Ising network of six spins with a mode that stretches two bonds

With Pauli matrices X, Y, Z, and no cut-off on the quanta, whose energy is the unit,
H = h + a†a + gV(a + a†), g = 0.6,
h = 0.25(X₁ + X₂ + X₃ + X₄ + X₅ + X₆) + 0.5(Z₁Z₂ + Z₂Z₃ + Z₂Z₄ + Z₃Z₄ + Z₃Z₆ + Z₄Z₅ + Z₅Z₆),
V = Z₂Z₄ + Z₃Z₆.
Enclose the lowest energy E.

Bounds are rounded outwards (lower ones down, upper ones up). Gaps come from the printed numbers.

h has the lowest level −2.867. With |A|² = A†A, dropping |a + gV|² leaves h − 0.36V² ≥ −4.122, where
V² = 2 + 2Z₂Z₃Z₄Z₆.
The bound ignores the commutators
C = [h, V] = −0.5i(Y₂Z₄ + Z₂Y₄ + Y₃Z₆ + Z₃Y₆),
D = [V, C] = −X₂ − X₃ − X₄ − X₆,
C†C = 1 + 0.5(X₂X₄ + X₃X₆) + 0.5(Y₂Y₃Z₄Z₆ + Y₂Z₃Z₄Y₆ + Z₂Y₃Y₄Z₆ + Z₂Z₃Y₄Y₆).

Eigenstates have ⟨[H, Va]⟩ = ⟨(C − V)a − gV²⟩ = 0. Adding cg times this and its adjoint turns the square into |a + g(1 − c)V − gcC|², and leaves h − g²[(1 + c²)V² − c(1 − c)D + c²C†C]. Its lowest level, a lower bound on E for any c, is at least −4.117 at c = 0.02, −4.116 at 0.03, −4.114 at 0.05, −4.117 at 0.1 and −4.131 at 0.15 (near the best of eleven values tried, 30 ms in all). For c = 0.05 the operator is
h − 0.3609V² + 0.0171D − 0.0009C†C = −0.7227 + 0.25(X₁ + X₅) + 0.2329(X₂ + X₃ + X₄ + X₆) + 0.5(Z₁Z₂ + Z₂Z₃ + Z₂Z₄ + Z₃Z₄ + Z₃Z₆ + Z₄Z₅ + Z₅Z₆) − 0.00045(X₂X₄ + X₃X₆) − 0.00045(Y₂Y₃Z₄Z₆ + Y₂Z₃Z₄Y₆ + Z₂Y₃Y₄Z₆ + Z₂Z₃Y₄Y₆) − 0.7218Z₂Z₃Z₄Z₆.

The adiabatic bound works with the coordinate q = (a + a†)/2 instead. The zero-point energy of an oscillator of frequency κ gives a†a ≥ (1 − κ²)q² − (1 − κ)/2, and what is left can be minimized at each q. The lowest level of h + 1.2qV is concave in q, so it lies above its chords, and its slope is at most 2.4 in size. At q = −1.4, −1.2, …, 1.4 it is at least −4.253, −3.793, −3.352, −2.981, −2.804, −2.76, −2.766, −2.867, −3.221, −3.661, −4.12, −4.586, −5.056, −5.528, −6.002. With κ = 0.15 the worst piece is −2.684 − 2.37q + 0.9775q² − 0.425, at q ≈ 1.212, so E ≥ −4.546. A finer and wider grid gives −4.546 at κ = 0.15, and a coherent state at q = 1.2 gives E ≤ −4.087.

Ritz gives −3.498 with 1 quantum, −3.829 with 2, −4.055 with 4 and −4.09314 with 8. From below, E ≥ x if every 64×64 pivot Fₙ = h + n − x − (n + 1)g²VFₙ₊₁⁻¹V is positive, where a completed square shows Fₙ ≥ n/2 for large n. With that and Ritz at 21 quanta, E is in [−4.0932597, −4.0932596] (0.1 s). Relative to the shift from h's level (≈ 1.23) the gaps are 2.3% (square), 1.7% (commutator) and 37% (adiabatic).

uncertified means | h | V² | D | C†C
lowest level at c = 0 | −2.73 | 3.86 | 0.78 | 1.08
at c = 0.05 | −2.73 | 3.88 | 0.71 | 1.07
Ritz state, with ⟨a†a⟩ ≈ 1.4 | −2.70 | 3.93 | 0.53 | 1.08

As g varies, with the lower bounds on the left:
g | square | commutator (c) | adiabatic (κ) | E | coherent state
0.15 | −2.918 | −2.915 (0.15) | −3.085 (0.75) | [−2.909, −2.908] | −2.894
0.3 | −3.121 | −3.114 (0.1) | −3.433 (0.45) | [−3.097, −3.096] | −3.079
0.45 | −3.524 | −3.515 (0.1) | −3.910 (0.3) | [−3.494, −3.493] | −3.484
0.6 | −4.122 | −4.114 (0.05) | −4.546 (0.15) | [−4.094, −4.093] | −4.087
0.9 | −5.885 | −5.878 (0.03) | −6.344 (0.1) | [−5.863, −5.862] | −5.861
1.2 | −8.385 | −8.380 (0.02) | −8.859 (0.05) | [−8.370, −8.369] | −8.368